Order of two Bloch levels at Γ in a body-centred cubic lattice with space group Ia3̄d

A particle in the infinite continuum has H = −∇² + V, with

V = 3 C₁ + C₂ + 2 C₃
C₁ = sin 2x cos y sin z + cyclic
C₂ = cos(2x + 2y) + cos(2x − 2y) + cyclic
C₃ = sin 3x sin 2y cos z − cos 3x sin y sin 2z + cyclic

Lengths are in units of a/2π and energies of (2πħ/a)²/2m, for a cube of side a. Reciprocal vectors G = (h, j, l) have integer entries with h + j + l even, and |G|² = h² + j² + l².

At Bloch vector k = (0, 0, 0), sector A is even under (x, y, z) → (−x, y, z + π), and odd under (y + π/2, x + π/2, z + π/2) and (x, y + π, −z). Sector B is odd under (−y + 3π/2, −x + π/2, z + π/2), (−z + π/2, y + π/2, −x + 3π/2) and (x + π, −y, z). Bound their lowest levels, E_A and E_B, and Δ = E_B − E_A. “+ cyclic” adds the two images, under x → y → z → x, of all the terms before it in its sum.

Bounds are rounded outwards (lower ones down, upper ones up), and each term in a sum's upper bound is rounded up. Percentages and bounds on Δ come from the printed numbers.

Term by term V ≥ −(3×3 + 1×6 + 2×6) = −27, and subdividing the cell proves V ≥ v = −3.78.

Sector A has symmetrized waves of kinetic energy 2, 4, 6, …, of which 15 are needed.

function | kinetic energy t | mean square
f₁ = cos x sin y | 2 | 1/4
f₂ = sin 2z | 4 | 1/2
f₃ = sin 2x cos y cos z + sin x sin 2y sin z | 6 | 1/4
f₄ = cos 2x sin 2z − cos 2y sin 2z | 8 | 1/2
f₅ = cos 3x sin y − cos x sin 3y | 10 | 1/2
f₆ = cos 2x cos 2y sin 2z | 12 | 1/8
f₇ = sin 3x sin 2y sin z − sin 2x cos 3y cos z | 14 | 1/4
f₈ = cos 3x sin y cos 2z + cos x sin 3y cos 2z | 14 | 1/4
f₉ = sin 2x cos y cos 3z − sin x sin 2y sin 3z | 14 | 1/4
f₁₀ = sin 4x cos y cos z − sin x sin 4y sin z | 18 | 1/4
f₁₁ = cos 3x sin 3y | 18 | 1/4
f₁₂ = cos 4x sin 2z + cos 4y sin 2z | 20 | 1/2
f₁₃ = sin 3x sin 2y sin 3z + sin 2x cos 3y cos 3z | 22 | 1/4
f₁₄ = cos 4x cos 2y sin 2z − cos 2x cos 4y sin 2z | 24 | 1/4
f₁₅ = sin 4x cos 3y cos z + sin 3x sin 4y sin z | 26 | 1/4

C₁f₁ = (1/4) f₂ + (1/4) f₃ + (1/4) f₄ − (1/4) f₆ + (1/4) f₇
C₂f₁ = −(1/2) f₁ − (1/2) f₅ + f₈ + (1/2) f₁₁
C₃f₁ = (1/4) f₃ − (1/4) f₄ + (1/2) f₆ + (1/4) f₇ − (1/4) f₉ + (1/4) f₁₀ − (1/4) f₁₂ + (1/4) f₁₃ + (1/4) f₁₄ − (1/4) f₁₅
Vf₁ = −0.5 f₁ + 0.75 f₂ + 1.25 f₃ + 0.25 f₄ − 0.5 f₅ + 0.25 f₆ + 1.25 f₇ + f₈ − 0.5 f₉ + 0.5 f₁₀ + 0.5 f₁₁ − 0.5 f₁₂ + 0.5 f₁₃ + 0.5 f₁₄ − 0.5 f₁₅

So f₁ has energy θ = 2 − 0.5 = 1.5, and squared couplings (after normalization) w₂ = 0.75²×2 = 1.125, w₃ = 1.25² = 1.5625, w₄ = 0.25²×2 = 0.125, w₅ = 0.5²×2 = 0.5, w₆ = 0.25²/2 = 0.03125, w₇ = 1.25² = 1.5625, w₈ = 1² = 1, w₉ = 0.5² = 0.25, w₁₀ = 0.5² = 0.25, w₁₁ = 0.5² = 0.25, w₁₂ = 0.5²×2 = 0.5, w₁₃ = 0.5² = 0.25, w₁₄ = 0.5² = 0.25 and w₁₅ = 0.5² = 0.25. W = V − v is nonnegative with mean 3.28 in f₁, so Cauchy–Schwarz gives W ≥ |Wf₁⟩⟨Wf₁|/⟨f₁, Wf₁⟩ (Aronszajn). This rank-one term lifts the lowest level of −∇² + v from −1.78 to at least E, for any E between that and the next level, 0.22, at which Σ w/(t + v − E) ≤ 3.28²/(E + 1.78) − 3.28. At E = −0.23 the left side is 1.125/0.45 + 1.5625/2.45 + 0.125/4.45 + 0.5/6.45 + 0.03125/8.45 + 2.8125/10.45 + 0.5/14.45 + 0.5/16.45 + 0.25/18.45 + 0.25/20.45 + 0.25/22.45 ≤ 2.500 + 0.638 + 0.029 + 0.078 + 0.004 + 0.270 + 0.035 + 0.031 + 0.014 + 0.013 + 0.012 = 3.624 and the right is at least 3.66, so E_A ≥ −0.23. V averages 0 in f₂, so f₁ + u f₂ has energy (1.5 + 3 u + 8 u²)/(1 + 2 u²), and u = −0.26 gives E_A ≤ 1.12.

Sector B starts at t = 2, 10, 12, …, of which seven are needed.

function | t | mean square
g₁ = sin(x + y) + sin(x − y) + cyclic | 2 | 3
g₂ = sin 3x cos y − cos 3x sin z + cyclic | 10 | 3/2
g₃ = sin 2x sin 2y sin 2z | 12 | 1/8
g₄ = cos 3x cos 2y sin z + sin 3x cos y cos 2z + cyclic | 14 | 3/4
g₅ = cos 4x sin y cos z + cyclic | 18 | 3/8
g₆ = sin(3x + 3y) + sin(3x − 3y) + cyclic | 18 | 3
g₇ = cos 4x sin 3y cos z − cos 4x sin y cos 3z + cyclic | 26 | 3/4

C₁g₁ = (1/2) g₁ + (1/2) g₂ + (3/2) g₃ − (1/2) g₄
C₂g₁ = −(1/2) g₁ + g₂ + 2 g₄ + (1/2) g₆
C₃g₁ = (1/2) g₂ + 3 g₃ + g₄ − g₅ − (1/2) g₆ − (1/2) g₇
Vg₁ = g₁ + 3.5 g₂ + 10.5 g₃ + 2.5 g₄ − 2 g₅ − 0.5 g₆ − g₇

Here θ = 2 + 1 = 3, and w₂ = 3.5²/2 = 6.125, w₃ = 10.5²/24 = 4.59375, w₄ = 2.5²/4 = 1.5625, w₅ = 2²/8 = 0.5, w₆ = 0.5² = 0.25 and w₇ = 1²/4 = 0.25. Now W has mean 4.78, and E = 1.48 lies between −1.78 and 6.22. The sum is 6.125/4.74 + 4.59375/6.74 + 1.5625/8.74 + 0.75/12.74 + 0.25/20.74 ≤ 1.293 + 0.682 + 0.179 + 0.059 + 0.013 = 2.226, against 4.78²/3.26 − 4.78 ≥ 2.228, so E_B ≥ 1.48. V averages 0.5 in g₂, so g₁ + u g₂ has energy (3 + 3.5 u + 5.25 u²)/(1 + 0.5 u²), and u = −0.42 gives E_B ≤ 2.26.

So far 0.36 ≤ Δ ≤ 2.49, which already puts A lower. Now let P project on a sector's n functions of least kinetic energy, listed above or not. Ritz's upper bound ignores the rest. Schur's lower bound keeps the couplings to them, but lowers V to −3.78 among them. Aronszajn's lowers W = V + 3.78 ≥ 0 to WP(PWP)⁻¹PW, and also bounds the second level, which Temple's inequality needs.

sector | n | Ritz (upper) | Schur | Aronszajn | Temple | (upper − best lower)/splitting | time
A | 1 | 1.50 | −0.71 | −0.23 | no bound | 155% | 4 ms
A | 3 | 1.05 | 0.68 | 0.73 | −1.03 | 29% | 5 ms
A | 9 | 0.884 | 0.809 | 0.815 | 0.300 | 6.2% | 5 ms
A | 20 | 0.8277 | 0.8238 | 0.8240 | 0.7722 | 0.33% | 6 ms
A | 44 | 0.82476 | 0.82440 | 0.82441 | 0.81667 | 0.031% | 12 ms
A | 99 | 0.8244363 | 0.8244346 | 0.8244346 | 0.8243696 | 0.00015% | 29 ms
B | 1 | 3.00 | 0.96 | 1.48 | −0.24 | 136% | 3 ms
B | 3 | 2.04 | 1.90 | 1.91 | 1.82 | 12% | 3 ms
B | 8 | 1.956 | 1.937 | 1.939 | 1.879 | 1.5% | 3 ms
B | 19 | 1.941047 | 1.940955 | 1.940957 | 1.940257 | 0.0081% | 4 ms
B | 42 | 1.9409641 | 1.9409628 | 1.9409628 | 1.9409469 | 0.00012% | 9 ms

Hence 1.1165265 ≤ Δ ≤ 1.1165295, and A is lower. Among all the levels at this k (uncertified), E_A is shared by bands 4 to 6 and E_B is band 13.

First-order perturbation theory gives Δ = 1.5. Second order gives 1.5 − 1.125/2 − 1.5625/4 − 0.125/6 − 0.5/8 − 0.03125/10 − 2.8125/12 − 0.5/16 − 0.5/18 − 0.25/20 − 0.25/22 − 0.25/24 ≈ 0.133 for A, which is provably too low, by about 62% of |Δ|. For B it gives 3 − 6.125/8 − 4.59375/10 − 1.5625/12 − 0.75/16 − 0.25/24 ≈ 1.588, which is provably too low, by about 32% of |Δ|.

Against E_B ≈ 1.94096, at n = 8 the Ritz value, 1.95547, is 0.01451 too high and the Schur bound, 1.93788, is 0.00308 too low. The omitted part of the state has mean kinetic energy 35 and mean potential 2.2 (uncertified), where the bound assumes −3.78. Giving every omitted function the least of their kinetic energies, 30, makes the Schur bound 1.93369, which multiplies its error by 2.4. Using the floor −27 instead makes the Schur bound 1.80610, which multiplies its error by 44.